Glauber dynamics of the Ising model with mixed couplings on the sawtooth chain

Every site of the sawtooth chain (each base site has 2 base bonds and 2 slanted bonds; each tip site has 2 slanted bonds) has a spin + or −. A configuration's weight has a factor 1/2 per base bond with equal spins and 10/9 per slanted bond with equal spins. At rate 1 each site is redrawn given the rest. Bound the generator's least nonzero decay rate Δ, for all large periodic systems whose length is a multiple of 6 cells.

All bounds and ranges are rounded outwards (lower limits down, upper ones up). The percentage width comes from the printed bounds.

Dobrushin's bound. A one-site difference between two coupled copies heals at rate 1. It spreads to a neighbour no faster than its influence, the total variation by which it changes that neighbour's law. So Δ ≥ 1 − Σ influence. Throughout, outside neighbours are treated as independent, even if shared or adjacent, which only adds cases. A site's law, as one neighbour (the partner) changes, with one row for each value of its odds:
other neighbours | odds +:− without the partner | P(+) if the partner is +, − | influence (decimals rounded up)
base site, base bond (largest only):
base +, slanted ++ | 50:81 | 25/106, 100/181 | 0.3167
base +, slanted +− | 1:2 | 1/5, 1/2 | 3/10
base +, slanted −− | 81:200 | 81/481, 81/181 | 0.2792
base −, slanted +− | 2:1 | 1/2, 4/5 | 3/10
base −, slanted −− | 81:50 | 81/181, 81/106 | 0.3167
base site, slanted bond (largest only):
base ++, slanted + | 5:18 | 25/106, 1/5 | 19/530
base ++, slanted − | 9:40 | 1/5, 81/481 | 76/2405
base +−, slanted + | 10:9 | 100/181, 1/2 | 19/362
base +−, slanted − | 9:10 | 1/2, 81/181 | 19/362
base −−, slanted − | 18:5 | 4/5, 81/106 | 19/530
tip site, slanted bond:
slanted + | 10:9 | 100/181, 1/2 | 19/362
slanted − | 9:10 | 1/2, 81/181 | 19/362
With the largest influences rounded up, weighting base and tip sites 6:1 multiplies each term by the neighbour's weight over the site's, and 1 − max(2·0.3167 + (1/3)·19/362, 12·19/362) gives Δ ≥ 0.349.

Pairs. Minus the generator is a sum H of projectors hₓ = 1 − (conditional average over site x), which commute unless adjacent, so H² ≥ H + Σ{h,h′} over bonds. Also {h,h′} ≥ −c(th + h′/t) for any t > 0, with c the two sites' maximal correlation given the rest. The largest distinct values:
bond | their odds without each other | joint weights | c²
base | 50:81, 50:81 | [[2500,8100], [8100,6561]] | 0.10026
slanted | 10:9, 10:9 | [[100,81], [81,81]] | 1539²/(181·162·181·162) = 361/131044
So the largest c on each bond equals the largest influence, and this gains nothing on Dobrushin.

The coefficient of h may depend on the other sites, which h leaves alone. An exact check shows {h,h′} + ah + a′h′ ≥ 0 with these a, listed by the site's odds without its partner, for partner +, −:
base site, base bond: 50:81 → 0.32, 0.32; 81:200 → 0.29, 0.28; 200:81 → 0.28, 0.29; 81:50 → 0.32, 0.32; 1:2 → 0.31, 0.3; 2:1 → 0.3, 0.31
base site, slanted bond: 5:18 → −0.01, 0.03; 9:40 → −0.01, 0.03; 10:9 → 0.02, 0.01; 9:10 → 0.01, 0.02; 40:9 → 0.03, −0.01; 18:5 → 0.03, −0.01
tip site, slanted bond: 10:9 → 0.31, 0.31; 9:10 → 0.31, 0.31
Over its bonds, a site's a add up, for example, to 2·0.32 − 2·0.01 = 0.62 amid base ++, slanted ++ (base); 2·0.31 + 0.03 − 0.01 = 0.64 amid base ++, slanted +− (base); 0.32 + 0.28 + 2·0.02 = 0.64 amid base +−, slanted ++ (base); 0.3 + 0.3 + 0.01 + 0.01 = 0.62 amid base +−, slanted +− (base); 0.28 + 0.32 + 2·0.02 = 0.64 amid base +−, slanted −− (base); 2·0.31 − 0.01 + 0.03 = 0.64 amid base −−, slanted +− (base); 2·0.32 − 2·0.01 = 0.62 amid base −−, slanted −− (base). The largest possible sum is 0.64, so Δ ≥ 0.36.

Clusters. A semidefinite program shares the products in H² among the bonds and the connected sets of k sites, so that each set's Σb{h,h′} + Σah is ≥ 0 for every boundary. Then Δ ≥ 1 − Σa, summed over the sets that contain a site.
k | shapes | boundary cases | Δ ≥ (each a constant) | Δ ≥ (each a depends on the neighbours) | unknowns in the latter | seconds
2 | 2 | 33 | 0.349 | 0.384 | 28 | 0.02
3 | 4 | 163 | 0.383 | 0.401 | 122 | 0.3
4 | 5 | 448 | 0.394 | 0.401 | 230 | 6
Without the positive products of non-neighbours, k = 4 gives 0.401.

Upper bound. Δ ≤ ⟨H²⟩/⟨H⟩ for any test function. Take Σεₓuₓ, with u = 1, −1 on +, − and ε having phases in multiples of π/3 whose differences have mean cosine −1 on base bonds and 0 on slanted bonds (averaging over the pattern's symmetric images gives every such bond that mean), of size 4:1 on base and tip sites. With dₓ = hₓuₓ, the ratio is 1 + 2Σ_bonds Re(ε*ε′)⟨dd′⟩/Σ_sites |ε|²⟨d²⟩. Each average lies between its extremes over all boundary conditions of a surrounding patch:
patch | ⟨d²⟩ base | ⟨d²⟩ tip | ⟨dd′⟩ base | ⟨dd′⟩ slanted | Δ ≤
7 sites (0.03 s) | 0.79 to 0.808 | 0.9962 to 0.9964 | 0.236 to 0.242 | −0.0424 to −0.0415 | 0.458
10 sites (0.04 s) | 0.797 to 0.801 | 0.9963 to 0.99633 | 0.2385 to 0.2394 | −0.0421 to −0.0418 | 0.448
14 sites (0.07 s) | 0.7987 to 0.7991 | 0.996311 to 0.996315 | 0.23888 to 0.23898 | −0.04195 to −0.04192 | 0.446
20 sites (1 s) | 0.79892 to 0.79894 | 0.996313 to 0.996314 | 0.238925 to 0.23893 | −0.041934 to −0.041932 | 0.446
Per cell, the last is 1 + (−32·0.238925)/(16·0.79894 + 0.996314). So 0.401 ≤ Δ ≤ 0.446, a width of 10% of the upper bound.